A donor in a parabolic well and a perpendicular magnetic field

The confinement has ω_z = 1, and B = 3 lies along z. In effective atomic units and without spin, H = ½(p + A)² + ½z² − 1/r, with A = (−1.5y, 1.5x, 0). Enclose E, the lowest level with L_z = m = −3 and odd parity under z → −z, in the 3D continuum.

Bounds, including intermediate ones, are rounded outwards (lower ones down, upper ones up). Gaps and percentages come from the printed numbers.

In this sector H = H₀ − 1/r with H₀ = ½p² + 1.125ρ² + ½z² − 4.5, where ρ² = x² + y². Its transverse frequency is 1.5. Its spectrum in the sector starts at E₀ = 4·1.5 + 1.5·1 − 4.5 = 3.

Dropping the harmonic terms leaves the Coulomb level n = 5, so E ≥ −1/50 − 4.5. By the diamagnetic inequality in the half-space z > 0, 0.115(p + A)² − 1/r ≥ −0.125/0.23. The rest of H is at least 2.4712, so E ≥ 1.9277. The tangent 1.125ρ² ≥ 4.4899 − 4.48/ρ² turns |m| = 3 into 0.2 and n into 2.2, so dropping the well in z, E ≥ −0.1135. Giving 0.0355p² to the attraction puts its level n = 5 at −0.02/0.071. Then H₀ − 0.0355p² starts at 7.5·√0.929 − 4.5 ≥ 2.7288. Together, E ≥ 2.4471. From above, the trial function r⁴ e^(−λr) with nℓ = 5g has ⟨H⟩ = 0.5λ² − 0.2λ − 4.5 + 31.5/λ², and λ = 2.9 gives E ≤ 2.8706.

To prove E ≥ ε, show that H − ε has no negative eigenvalue. For a share t of the kinetic energy, write H − ε = [t(p² + λ²)/2 − 1/r] + W. The bracket is diagonal in the Sturmians, which are Coulomb functions with the common exponent λ and ⟨1/r⟩ = 1. Its entries are tλn − 1, with n = radial nodes + ℓ + 1, so only the first few are negative. If W ≥ 0, then W ≥ WP(PWP)⁻¹PW for any projector P (Aronszajn), and with P on a few Sturmians that leaves a finite matrix. For one function φ, with w = ⟨s, Wφ⟩ on each Sturmian s, the determinant changes sign, so that one negative eigenvalue is lifted, if ⟨φ, Wφ⟩ + Σw²/(tλn − 1) < 0. Sturmians left out of a table have w = 0.

Take t = 0.0648, λ = 3 and ε = 2.4613. Then H₀ − 0.0324p² starts at 7.5·√0.9352 − 4.5 ≥ 2.7529. That is at least ε + tλ²/2 = 2.7529, so W ≥ 0. For the single Sturmian φ with nℓ = 5g,
  Wφ = [14.028/r − 11.4613 + 1.125ρ² + ½z²]φ.
The table has each operator's element between s and φ at λ = 1. By scaling, w is their sum with the weights −11.4613/3 ≈ −3.82043, 1.125/3³ ≈ 0.0416667 and 0.5/3³ ≈ 0.0185185, plus 14.028 for s = φ.
s (nℓ) | overlap | ρ² | z² | w | tλn − 1 | w²/(tλn − 1)
5g | 5 | 120 | 45 | 0.7592 | −0.028 | −20.59
6g | −√10/2 | −36√10 | −27√10/2 | 0.5066 | 0.1664 | 1.542
7g | 0 | 72√55/11 | 27√55/11 | 2.360 | 0.3608 | 15.44
7i | 0 | −42√110/11 | 42√110/11 | −0.9270 | 0.3608 | 2.382
8g | 0 | −12√55/11 | −9√55/22 | −0.3933 | 0.5552 | 0.2786
8i | 0 | 6√385/11 | −6√385/11 | 0.2477 | 0.5552 | 0.1105
The last column and ⟨φ, Wφ⟩ = 0.7592 add up to −0.078 < 0. That lifts the bracket's only negative entry, so E ≥ 2.4613.

Now P takes all Sturmians with n ≤ N. The upper bound is Rayleigh–Ritz's in the same shells, with its own λ, and both are checked in interval arithmetic.
N | functions | λ | t | lower | upper | gap/binding | seconds, given λ
5 | 1 | 3 | 0.0648 | 2.461 | 2.88 | 0.78 | 0.01
6 | 2 | 4 | 0.0455 | 2.463 | 2.67 | 0.39 | 0.01
7 | 4 | 3.5 | 0.05388 | 2.4651 | 2.522 | 0.11 | 0.01
9 | 9 | 3.5 | 0.05379 | 2.46603 | 2.4740 | 0.015 | 0.01
11 | 16 | 4 | 0.04527 | 2.46611 | 2.46684 | 0.0014 | 0.02
14 | 30 | 4 | 0.04526 | 2.466193 | 2.4662283 | 6.6e-5 | 0.02
18 | 56 | 6 | 0.02451 | 2.4662178 | 2.46621954 | 3.3e-6 | 0.03
24 | 110 | 6 | 0.024 | 2.46621949834 | 2.46621949861 | 5.1e-10 | 0.02
The binding energy obeys 0.53378050139 ≤ E₀ − E ≤ 0.53378050166, and relative gaps use its lower end. The earlier lower bounds fall short of the best upper one by 1310% (free atom), 101% (diamagnetic inequality), 483% (tangent), 3.6% (shared kinetic energy) and 0.92% (one-function projection). For a host like CdTe (mass 0.1, permittivity 10) the energy unit is 27.2 meV, so this level lies about 14.5 meV below E₀ at 70.5 T.

Keeping only the lowest angular momenta, at N = 14 and the same λ, with t searched afresh:
max ℓ | its weight in ψ at N = 24 (uncertified) | lower | upper
4 | 0.9625 | 2.4655 | 2.555
6 | 0.0365 | 2.46612 | 2.4705
8 | 9.3e-4 | 2.466190 | 2.46637
10 | 1.9e-5 | 2.466192 | 2.466232

The best Ritz function's moments (uncertified), with the first trial's in brackets, are ⟨1/r⟩ ≈ 0.540 (0.580), ⟨ρ²⟩ ≈ 2.59 (2.85) and ⟨z²⟩ ≈ 1.41 (1.07).

Other levels, bounded the same way:
sector | level | lower | upper | level − E ≥ | ≤
m = 0, even in z | 1 | 0.51985 | 0.51986 | −1.94637 | −1.94635
m = 0, odd in z | 1 | 2.14812 | 2.14814 | −0.31810 | −0.31807
m = −1, even in z | 1 | 1.07870 | 1.07873 | −1.38752 | −1.38748

Varying B:
B | E₀ | binding at least | at most
1.05 | 2.025 | 0.36358 | 0.36359
2.1 | 2.55 | 0.47210 | 0.47213
3 | 3 | 0.53378 | 0.53379
4.2 | 3.6 | 0.59443 | 0.59444